At which order in the interaction does each density-matrix bound fail? Decapentaene (C₁₀H₁₂), (8e, 8o)

The model geometry is planar C2h, with these bond lengths in Å: C1–C2, C9–C10 1.33; C2–C3, C8–C9 1.43; C3–C4, C7–C8 1.35; C4–C5, C6–C7 1.42; C5–C6 1.35; C1–H1, C10–H12 1.08; C1–H2, C10–H11 1.08; C2–H3, C9–H10 1.08; C3–H4, C8–H9 1.08; C4–H5, C7–H8 1.08; C5–H6, C6–H7 1.08. Angles: C6–C5–C4 124°, C3–C4–C5 124°, C2–C3–C4 124°, C1–C2–C3 124°, H6–C5–C4 117°, H5–C4–C5 117°, H4–C3–C4 120°, H3–C2–C3 116°, H1–C1–C2 121°, H2–C1–C2 122°. Dihedrals: C6–C5–C4–C3 180°, C7–C6–C5–C4 180°, C2–C3–C4–C5 180°, C1–C2–C3–C4 180°, H1–C1–C2–C3 0°. H is the Coulomb Hamiltonian of 8 electrons in the 8 active orbitals of a ¹Ag CASSCF/6-31G solution, with 32 inner orbitals (14 ag, 2 bg, 2 au, 14 bu) kept full. The orbitals listed are the canonical Hartree–Fock orbitals of this H. This finite model is defined by its integrals in double precision, and its lower bounds say nothing about the continuum.

Orbitals (C2h labels; main atomic weights):
1 (ag): σ(C5–C6); C5/C6 2p 45%, C5/C6 2s 40%
2 (bu): σ(C5–H6, C6–H7); C5/C6 2p 45%, H6/H7 1s 38%
3 (ag): σ(C–C, C–H); C5/C6 2p 61%, H6/H7 1s 38%
4 (au): π(C5–C6); C5/C6 2p 93%
5 (bg): π*(C5–C6); C5/C6 2p 91%
6 (bu): σ*(C5–H6, C6–H7); H6/H7 1s 58%, C5/C6 2s 21%
7 (ag): σ*(C5–H6, C6–H7); H6/H7 1s 48%, C5/C6 2p 33%
8 (bu): σ*(C5–C6); C5/C6 2p 62%, C5/C6 2s 34%

The determinant Φ with occupations |22220000⟩ lies at −385.4424 hartree. E is H's lowest singlet eigenvalue, in millihartree (mEh) from there, and −E will be called the correlation energy. Now let F be Φ's Fock operator and H(λ) = F + λ(H − F), with integrals again in double precision. E(λ) is its lowest singlet eigenvalue minus ⟨Φ|H(λ)|Φ⟩. How do the lower bounds on E(λ)/λ² depend on λ?

Energy bounds are rounded outwards (lower ones down, upper ones up). The gaps and percentages that follow come from the printed numbers.

⟨H⟩ is linear in the one- and two-electron density matrices (the moments), so its minimum under conditions that every state obeys is a lower bound, here certified in interval arithmetic. The minimizing moments are called the optimum. With annihilators a, occupations n = a†a and their total N, ⟨B†B⟩ ≥ 0 for any linear combination B of monomials aa (D), a†a† (Q) or a†a (G). For aaa (T1) or a†aa (T2), the three-electron terms cancel in ⟨B†B + BB†⟩ ≥ 0. The moments are spin-invariant, and obey the sum rules ⟨X(N − 8)⟩ = ⟨XS_z⟩ = 0 for X = 1 or a†a.

The orbital energies are −856, −711, −555, −367, 262, 663, 764, 912 mEh. As λ → 0, E/λ² tends to the MP2 energy. In it, moving electrons i,j → a,b gives −c(x² + y² − xy)/Δ, with the repulsion integrals x = (i,a|j,b) and y = (i,b|j,a), the rise Δ in orbital energies, and c = 1, 2 or 4 orderings of the indices. The largest terms are:
4,4 → 5,5: (4,5|4,5) = 135, so −135²/1258 = −14.5
1,4 → 5,8: (1,5|4,8) = 22 and (1,8|4,5) = 87, so −4×(22² + 87² − 22×87)/2397 = −10.2
3,4 → 5,8: (3,5|4,8) = 5 and (3,8|4,5) = 69, so −4×(5² + 69² − 5×69)/2096 = −8.5
2,3 → 6,7: (2,6|3,7) = −77 and (2,7|3,6) = −63, so −4×(77² + 63² − 77×63)/2693 = −7.5
2,4 → 5,7: (2,5|4,7) = −16 and (2,7|4,5) = −50, so −4×(16² + 50² − 16×50)/2104 = −3.7
2,2 → 6,6: (2,6|2,6) = 89, so −89²/2748 = −2.9
1,1 → 8,8: (1,8|1,8) = 101, so −101²/3536 = −2.9
From unrounded integrals, all terms add up to −72.64 (uncertified).

Bounds on E/λ², from above by the numerically exact full-CI state Ψ, with each gap as a share of that correlation energy. Pauli caps each spin orbital at one electron, and – was not solved.
λ | weight of Φ | upper | D+Pauli | DQ | DG | DQG | DQG+T1 | DQG+T1+T2
1/32 | 0.99997 | −73.097 | −58022 (79277%) | −330 (351%) | −81.48 (11%) | −78.27 (7.1%) | −74.133 (1.4%) | –
1/16 | 0.99986 | −73.562 | −29438 (39918%) | −331 (350%) | −82.05 (12%) | −78.81 (7.1%) | −74.594 (1.4%) | –
1/8 | 0.9994 | −74.5205 | −15158 (20241%) | −334 (348%) | −83.22 (12%) | −79.92 (7.2%) | −75.551 (1.4%) | −74.5216 (0.0015%)
1/4 | 0.9976 | −76.5566 | −8045 (10409%) | −340 (344%) | −85.74 (12%) | −82.33 (7.5%) | −77.610 (1.4%) | −76.5624 (0.0076%)
1/2 | 0.9891 | −81.2091 | −4543 (5494%) | −357 (340%) | −91.62 (13%) | −87.96 (8.3%) | −82.438 (1.5%) | −81.2443 (0.043%)
1 | 0.938 | −94.151 | −2847 (2924%) | −592 (529%) | −108.11 (15%) | −104.05 (11%) | −96.48 (2.5%) | −94.403 (0.27%)
2 | 0.299 | −169.770 | −1950 (1049%) | −1545 (810%) | −190.2 (12%) | −185.12 (9.0%) | −175.47 (3.4%) | −171.034 (0.74%)
−1/2 | 0.9929 | −66.3084 | −6423 (9587%) | −352 (431%) | −73.59 (11%) | −71.00 (7.1%) | −67.633 (2.0%) | −66.3227 (0.022%)
−1 | 0.976 | −61.3041 | −3744 (6007%) | −440 (618%) | −68.42 (12%) | −66.29 (8.1%) | −63.190 (3.1%) | −61.3930 (0.15%)
seconds at λ = 1 | – | – | 0.04 | 0.04 | 0.08 | 0.09 | 0.2 | 1.3

If a gap in E goes as λᵖ, then doubling λ multiplies the gap in E/λ² by 2ᵖ⁻².
conditions | λ | p
D+Pauli | 1/32 to 1/16 | 2 + log₂(29364.438/57948.903) = 1.0
DQ | 1/32 to 1/16 | 2 + log₂(257.438/256.903) = 2.0
DG | 1/32 to 1/16 | 2 + log₂(8.488/8.383) = 2.0
DQG | 1/32 to 1/16 | 2 + log₂(5.248/5.173) = 2.0
DQG+T1 | 1/32 to 1/16 | 2 + log₂(1.032/1.036) = 2.0
DQG+T1+T2 | 1/4 to 1/2 | 2 + log₂(0.0352/0.0058) = 4.6
To judge by these couplings: D+Pauli fails already at first order; DQ, DG, DQG and DQG+T1 get the second-order (MP2) term wrong; DQG+T1+T2 has an error that falls much faster than λ².

An eigenvalue is the least value of a condition's mean square over B with coefficients of norm 1. These are uncertified, like the moments below (– if above −10⁻⁵).
λ | 1/8 | 1/4 | 1/2 | 1 | 2 | −1/2 | −1
G at the DQ optimum | −0.014 | −0.053 | −0.20 | −2.2 | −3.0 | −0.22 | −0.89
T1 at the DQG optimum | −0.00005 | −0.00022 | −0.00095 | −0.0049 | −0.058 | −0.00055 | −0.0019
T2 at the DQG optimum | −0.00009 | −0.00038 | −0.0017 | −0.0086 | −0.094 | −0.00085 | −0.0028

At λ = 1/4, the DQ optimum violates G, for example on orbitals 5 [π*(C5–C6)] and 8 [σ*(C5–C6)]. For B = a†₈↑a₅↑, B†B = n₅↑(1−n₈↑) = n₅↑ − n₅↑n₈↑ has the mean 0.001 in Ψ, but −0.002 in that optimum.

At λ = 1/4, the DQG optimum violates T1, for example on orbitals 1 [σ(C5–C6)], 3 [σ(C–C, C–H)], 7 [σ*(C5–H6, C6–H7)] and 8 [σ*(C5–C6)]. Take B₁ = a₈↑a₇↑a₁↓ and B₂ = a₈↓a₇↑a₃↑ (braces are anticommutators).
rounded mean of | Ψ | DQG
{B₁†, B₁} = n₁↓n₇↑n₈↑ + (1−n₁↓)(1−n₇↑)(1−n₈↑) = 1 − n₁↓ − n₇↑ − n₈↑ + n₁↓n₇↑ + n₁↓n₈↑ + n₇↑n₈↑ | 0.00023 | 0.00017
{B₂†, B₂} = n₃↑n₇↑n₈↓ + (1−n₃↑)(1−n₇↑)(1−n₈↓) | 0.00028 | 0.00004
{B₁†, B₂} = [n₇↑ + (1−n₇↑)]a†₁↓a†₈↑a₈↓a₃↑ = a†₁↓a†₈↑a₈↓a₃↑ | −0.00015 | −0.00018
In the last column the cross term's size exceeds the Cauchy–Schwarz limit √(0.00017×0.00004) = 0.00008. For B = B₁ + B₂, ⟨B†B + BB†⟩ = 0.00017 + 0.00004 − 2×0.00018 = −0.00015, against 0.00021 in Ψ.

At λ = 1/4, the DQG optimum violates T2, for example on orbitals 2 [σ(C5–H6, C6–H7)], 6 [σ*(C5–H6, C6–H7)] and 8 [σ*(C5–C6)]. For B = a†₈↓a₆↑a₂↓, {B†, B} = n₂↓n₆↑(1−n₈↓) + (1−n₂↓)(1−n₆↑)n₈↓ = n₈↓ + n₂↓n₆↑ − n₂↓n₈↓ − n₆↑n₈↓ has the mean 0.00021 in Ψ, but −0.00007 in that optimum.

At λ = 2, the DQ optimum violates G, for example on orbitals 4 [π(C5–C6)] and 5 [π*(C5–C6)]. For B = a†₄↑a₅↑, B†B = (1−n₄↑)n₅↑ = n₅↑ − n₄↑n₅↑ has the mean 0.386 in Ψ, but −1.000 in that optimum.

At λ = −1, the DG optimum violates Q, for example on orbitals 2 [σ(C5–H6, C6–H7)], 4 [π(C5–C6)] and 5 [π*(C5–C6)]. Take B₁ = a†₅↑a†₅↓, B₂ = a†₄↑a†₄↓ and B₃ = a†₂↑a†₂↓.
rounded mean of | Ψ | DG
B₁†B₁ = (1−n₅↑)(1−n₅↓) = 1 − n₅↑ − n₅↓ + n₅↑n₅↓ | 0.9836 | 0.9828
B₂†B₂ = (1−n₄↑)(1−n₄↓) = 1 − n₄↑ − n₄↓ + n₄↑n₄↓ | 0.0070 | 0.0073
B₃†B₃ = (1−n₂↑)(1−n₂↓) = 1 − n₂↑ − n₂↓ + n₂↑n₂↓ | 0.0013 | 0.0017
B₁†B₂ = a₅↓a₅↑a†₄↑a†₄↓ = a†₄↑a†₄↓a₅↓a₅↑ | 0.0818 | 0.0871
B₁†B₃ = a₅↓a₅↑a†₂↑a†₂↓ = a†₂↑a†₂↓a₅↓a₅↑ | 0.0116 | 0.0288
B₂†B₃ = a₄↓a₄↑a†₂↑a†₂↓ = a†₂↑a†₂↓a₄↓a₄↑ | 0.0013 | −0.0006
For B = B₁ − 7B₂ − 6B₃, the last column gives ⟨B†B⟩ = 0.9828 + 49×0.0073 + 36×0.0017 − 14×0.0871 − 12×0.0288 − 84×0.0006 = −0.2137, against 0.1982 in Ψ.

The DQ gap is 36 times the DG gap with repulsion (λ = 1), and 53 times it with attraction (λ = −1).